Handy–Bessis bounds for the potential 0.25/r⁸ + 6/r⁴ + r (three dimensions, ℓ = 1)

A particle in three dimensions has H = ½p² + V(r), with V = 0.25/r⁸ + 6/r⁴ + r and ħ = m = 1. Its angular momentum is ℓ = 1. Bound the lowest level of this sector, E₀.

Bounds, including derived ones, are rounded outwards (lower ones down, upper ones up). Widths and widening factors come from the printed numbers.

The reduced radial function u obeys −0.5u″ + Uu = Eu, with U = 0.25r⁻⁸ + 6r⁻⁴ + r⁻² + r, and vanishes at the origin faster than any power. The lowest state has no node, so μₜ = ∫rᵗu dr are the moments of a positive measure. For a test function h, (H − E)h = R with
  R = −0.5h″ + (r + r⁻² + 6r⁻⁴ + 0.25r⁻⁸ − E)h.
At E = E₀, ∫Ru dr = 0. Taking h = rᵗ for any integer t gives
  μₜ₊₁ − Eμₜ − 0.5(t + 1)(t − 2)μₜ₋₂ + 6μₜ₋₄ + 0.25μₜ₋₈ = 0
With μ₀ = 1, in terms of E, μ₁, μ₋₁, μ₂, μ₋₂, μ₋₃, μ₋₄, μ₋₅ and μ₋₆,
  μ₋₈ = 4E − 4μ₁ − 4μ₋₂ − 24μ₋₄
  μ₋₉ = −4 + 4Eμ₋₁ − 24μ₋₅
  μ₋₇ = 4Eμ₁ − 4μ₋₁ − 4μ₂ − 24μ₋₃
  μ₋₁₀ = −4μ₋₁ + 4Eμ₋₂ + 8μ₋₄ − 24μ₋₆

Their Hankel matrix must be positive, also when weighted by r. Where that fails, some h has R > 0, which the integral above forbids at E₀. At E = 2.94,
  h = r⁴ − 8r³ + 16r² + 4r
  h″ = 12r² − 48r + 32
  R = r⁵ − 10.94r⁴ + 39.52r³ − 48.04r² + 4.24r + 6 − 44r⁻¹ + 96r⁻² + 24r⁻³ + 0.25r⁻⁴ − 2r⁻⁵ + 4r⁻⁶ + r⁻⁷
R is positive for r > 0, with minimum 0.44 at r ≈ 2.03. As h > 0 too, the local energy E + R/h exceeds E, and E₀ > 2.94 (Barta).
At E = 3.24,
  h = r⁶ − 22r⁵ + 190r⁴ − 800r³ + 1650r² − 1450r + 456 + 20r⁻¹
  h″ = 30r⁴ − 440r³ + 2280r² − 4800r + 3300 + 40r⁻³
  R = r⁷ − 25.24r⁶ + 261.28r⁵ − 1429.6r⁴ + 4440r³ − 7740r² + 6622r − 317.44 − 6314.8r⁻¹ + 10356.25r⁻² − 8705.5r⁻³ + 2783.5r⁻⁴ − 80r⁻⁵ + 412.5r⁻⁶ − 362.5r⁻⁷ + 114r⁻⁸ + 5r⁻⁹
R is positive for r > 0, with minimum 1.4 at r ≈ 3.65. Also h > 0, so E₀ > 3.24.
At E = 3.8,
  h = r⁶ + 1000r⁵ − 16000r⁴ + 94000r³ − 240000r² + 247000r − 103000 + 20000r⁻¹
  h″ = 30r⁴ + 20000r³ − 192000r² + 564000r − 480000 + 40000r⁻³
  R = r⁷ + 996.2r⁶ − 19800r⁵ + 154786r⁴ − 606200r³ + 1239006r² − 1223600r + 315400 + 735000r⁻¹ − 1542999.75r⁻² + 1482250r⁻³ − 622000r⁻⁴ + 143500r⁻⁵ − 60000r⁻⁶ + 61750r⁻⁷ − 25750r⁻⁸ + 5000r⁻⁹
R is positive for r > 0, with minimum 470 at r ≈ 3.50. Here h changes sign at r ≈ 1.09 and 4.07. Kept only where h < 0, so that hR < 0, the test function is a trial state of energy below E, so E₀ < 3.8.
The table has the best bounds found as more moments are used, each with an exactly checked h. Diagonalization guides the search for E. The interval's width is relative to the first excitation energy in this sector, E₁ − E₀ ≈ 1.19.

moments | matrix size | E₀ | width | seconds
r⁻⁶ to r⁴ | 6 | ≥ 2.35 | — | 0.03
r⁻⁷ to r⁵ | 7 | ≥ 2.97 | — | 0.05
r⁻⁸ to r⁶ | 8 | [3.03, 3.96] | 0.78 | 0.07
r⁻⁹ to r⁷ | 9 | [3.27, 3.66] | 0.33 | 0.08
r⁻¹¹ to r⁹ | 11 | [3.342, 3.384] | 0.035 | 0.1
r⁻¹³ to r¹¹ | 13 | [3.363, 3.3706] | 0.0064 | 0.2
r⁻¹⁵ to r¹³ | 15 | [3.36843, 3.36895] | 4.4×10⁻⁴ | 0.3
r⁻¹⁷ to r¹⁵ | 17 | [3.368767, 3.36885] | 7.0×10⁻⁵ | 0.4
r⁻²¹ to r¹⁹ | 21 | [3.36879036, 3.36879094] | 4.9×10⁻⁷ | 0.8

With moments from r⁻¹¹ to r⁹: leaving out the matrix weighted by r widens the interval to [3.27, 3.50], by a factor of 5.5.

E₀ is concave in the coefficient of r⁻⁴ in V, with slope ⟨r⁻⁴⟩. The same method gives E₀ ≥ 3.3521221 at 5.7 and E₀ ≥ 3.3849421 at 6.3. The chords to E₀ ≤ 3.36879094 at 6 put ⟨r⁻⁴⟩ in [0.0538, 0.0556], and diagonalization gives 0.0547.

Let E* be the lowest level for ℓ = 2. With test functions h,
  R = −0.5h″ + (r + 3r⁻² + 6r⁻⁴ + 0.25r⁻⁸ − E)h
  μₜ₊₁ − Eμₜ − 0.5(t + 2)(t − 3)μₜ₋₂ + 6μₜ₋₄ + 0.25μₜ₋₈ = 0
  μ₋₈ = 4E − 4μ₁ − 12μ₋₂ − 24μ₋₄
  μ₋₉ = −4 + 4Eμ₋₁ − 8μ₋₃ − 24μ₋₅
  μ₋₇ = 4Eμ₁ − 12μ₋₁ − 4μ₂ − 24μ₋₃
At E = 3.3,
  h = r⁵ + 30r⁴ − 300r³ + 600r² + 400r + 300
  h″ = 20r³ + 360r² − 1800r + 1200
  R = r⁶ + 26.7r⁵ − 399r⁴ + 1583r³ − 1670r² − 1014r + 390 − 600r⁻¹ + 4500r⁻² + 2400.25r⁻³ + 1807.5r⁻⁴ − 75r⁻⁵ + 150r⁻⁶ + 100r⁻⁷ + 75r⁻⁸
R is positive for r > 0, with minimum 33 at r ≈ 2.24. Also h > 0, so E* > 3.3.
At E = 4.1,
  h = r⁶ + 1000r⁵ − 17000r⁴ + 107000r³ − 300000r² + 363000r − 195000 + 45000r⁻¹
  h″ = 30r⁴ + 20000r³ − 204000r² + 642000r − 600000 + 90000r⁻³
  R = r⁷ + 995.9r⁶ − 21100r⁵ + 176688r⁴ − 745700r³ + 1644006r² − 1677300r + 142500 + 1546500r⁻¹ − 2384999.75r⁻² + 2268250r⁻³ − 1174250r⁻⁴ + 296750r⁻⁵ − 75000r⁻⁶ + 90750r⁻⁷ − 48750r⁻⁸ + 11250r⁻⁹
R is positive for r > 0, with minimum 910 at r ≈ 3.64. Here h changes sign at r ≈ 1.14 and 4.26, so E* < 4.1.
Moments from r⁻²¹ to r¹⁹ put E* in [3.7400335, 3.74003494], and E* − E₀ in [0.37124256, 0.37124458].